Bound states of a waveguide junction with three leads

← A →
· ↓ ·

The lettered column is 10 wide, and the row is 9 high. Each arrow continues its row or column to infinity. With hard walls, bound the eigenvalues λₙ of −∇² below the continuum.

Bounds are rounded outwards (lower ones down, upper ones up). Gaps and percentages come from the printed numbers.

The leads are 9 and 10 wide, so the continuum's edge is π²/100 = 0.09869604. Cutting off the leads and separating these pieces, with Neumann conditions on all sides that aren't entirely wall, can only lower any level that lies below the edge:

piece | size | hard on | levels/π²
A | 10×9 | top | 0 + (1/18)² = 1/324; too high: (1/10)² + (1/18)² = 53/4050

With one value below 1/100, at most one level lies there. Hard walls around A give 181/8100, too high to show binding.

Cut each lead off. A hard wall at the cut raises the levels. A Robin wall with the coefficient κ = √(t − ε), where t is that lead's threshold, can only lower any level that lies below the energy ε. With ε at the edge, finite elements (Lehmann–Goerisch from below, Ritz from above) bracket the count:

lead kept, in widths | Robin levels ≥ | hard levels ≤ | count | time
0 | 0.05452, 0.1815 | 0.2206 | 0 to 1 | 0.2 s
1/2 | 0.08487, 0.1584 | 0.1044 | 0 to 1 | 0.1 s
3/2 | 0.08852, 0.1122 | 0.09008, 0.1382 | 1 | 0.2 s

Putting ε at the level gives the lower bound below, and trial tails that decay at the rate κ give the upper one. Binding is the edge minus the upper bound.

n | widest lead's κ | lower | upper | binding/edge | gap/binding
1 | 0.09764 | 0.0891577 | 0.0891591 | 9.66% | 0.015%

So exactly one level lies below the edge.